Ground-state energy of soft matter on a line with the contact repulsion max(0, 1 − r/1.5)^(3/2)

Identical classical particles lie on a line at mean density 1, with the pair energy v(r) = max(0, 1 − r/1.5)^(3/2). They may coincide. Bound e₀, the infimum of the energy per particle e over all periodic configurations, with any cell and any number of particles in it.

Bounds are rounded outwards (lower ones down, upper ones up) after allowing for numerical error, which can move even a round value. Unless stated otherwise, gaps come from the printed bounds.

Poisson summation gives, for any smooth and rapidly falling radial h,
e = [ĥ(0) − h(0)]/2 + ½ Σ n (v − h)(r) + ½ Σ m ĥ(k),
where n is the mean number of partners at distance r, m ≥ 0 is the Bragg intensity at |k| > 0 (1 for each reciprocal vector of a lattice), and transforms use exp(−2πik·x). The first term is Cohn and Kumar's bound if h ≤ v and ĥ ≥ 0. Numerically v̂(0) = 1.200, and v̂ stays above −10⁻⁵ up to k = 4.

The best trial crystal from a wider scan, and four of its rivals, with each pair on a site costing v(0) = 1. Both v and e use the unrounded r, and e covers all shells, with the tail bounded.
crystal | per site | first three r (n) on other sites | v(r) | e, at most
evenly spaced | 1 | 1 (2), 2 (2), 3 (2) | 0.192, 0, 0 | 0.1924501
evenly spaced | 2 | 2 (4), 4 (4), 6 (4) | 0, 0, 0 | 0.501
evenly spaced | 3 | 3 (6), 6 (6), 9 (6) | 0, 0, 0 | 1.001
evenly spaced | 4 | 4 (8), 8 (8), 12 (8) | 0, 0, 0 | 1.51
evenly spaced | 5 | 5 (10), 10 (10), 15 (10) | 0, 0, 0 | 2.01
Here v is convex, so Jensen's inequality for the j-th neighbours, whose mean distance is j, already proves even spacing optimal. What follows shows how well the Fourier method recovers that.

A certificate of degree 3. With x = 0.5πr² and y = πk²/0.5, the transform takes x, x², x³ times e⁻ˣ to 0.5 − y, 0.75 − 3y + y², 1.875 − 11.25y + 7.5y² − y³ times 0.5^(−1/2) e⁻ʸ. So
h = (0.73 + 0.112x + 0.0757x² − 0.0493x³) e⁻ˣ has
ĥ = 0.5^(−1/2) (0.7503375 + 0.215525y − 0.29405y² + 0.0493y³) e⁻ʸ.
Interval arithmetic proves h ≤ v and ĥ ≥ 0. It's nearly tight at r = 0.76 (v = 0.3465, h = 0.3459), r = 1.44 (v = 0.008000, h = 0.007479) and k = 0.76 (ĥ = 0.00061). With ĥ(0) = 1.0611 it gives e₀ ≥ 0.165.

Higher degrees, verified in the same way, with the best of five widths. Gaps are relative to the upper bound. The shells (uncertified) are the first with a weight over 0.001 in the relaxed optimum, the cheapest n, m ≥ 0 that obey Poisson's formula to that degree. No configuration need have them.
degree | x/πr² | r (n) | k (m) | lower bound | gap | seconds (for that width)
3 | 0.5 | 0.758 (0.91), 1.438 (2.1) | 0.757 (0.91) | 0.1666 | 13% | 0.09
7 | 0.8 | 0.785 (0.97), 1.014 (0.040), 1.442 (1.89) | 0.749 (0.8), 1.344 (1.9) | 0.1700 | 12% | 0.1
15 | 1 | 0.751 (0.85), 1.098 (0.2), 1.442 (1.83) | 0.741 (0.82), 1.328 (1.27) | 0.1708 | 11% | 0.2
27 | 1.5 | 0.739 (0.76), 0.879 (0.077), 1 (0.11) | 0.741 (0.83), 1.321 (1.13) | 0.1710 | 11% | 0.3
41 | 2 | 0.702 (0.43), 0.803 (0.41), 0.973 (0.089) | 0.741 (0.83), 1.321 (1.11) | 0.1711 | 11% | 0.5
So 0.1711 ≤ e₀ ≤ 0.1924501.

The gap, from unrounded values, shell by shell in the best trial state:
shell | n or m | share of gap
r = 1 | 2 | under 0.1%
r = 2 | 2 | 37.8%
r = 3 | 2 | under 0.1%
k = 1 | 2 | 54.7%
k = 2 | 2 | 6.0%
k = 3 | 2 | 0.9%
Farther shells supply 0.6%.

The last h also proves e₀ ≥ 0.54242ρ − 0.37132 at every density ρ.

The relaxed optimum ignores that particles are indivisible. Its shells, unrounded, give the count X in a random interval of length 1.4 the variance 0.054, but an integer with that mean has at least 0.24. Averaging (X − 1)(X − 2) ≥ 0 gives Yamada's condition Σ n γ(r) ≥ 0.8, where γ is the overlap of two such windows, which ends at r = 1.4. So h + λγ ≤ v adds 0.4λ to the bound. With λ ≈ 0.58 and a new h of degree 41, 0.1924338 ≤ e₀ ≤ 0.1924501, which closes over 99% of the gap. The first shells move to r (n) = 1 (2), 2.007 (2), 3 (2), 3.905 (0.21).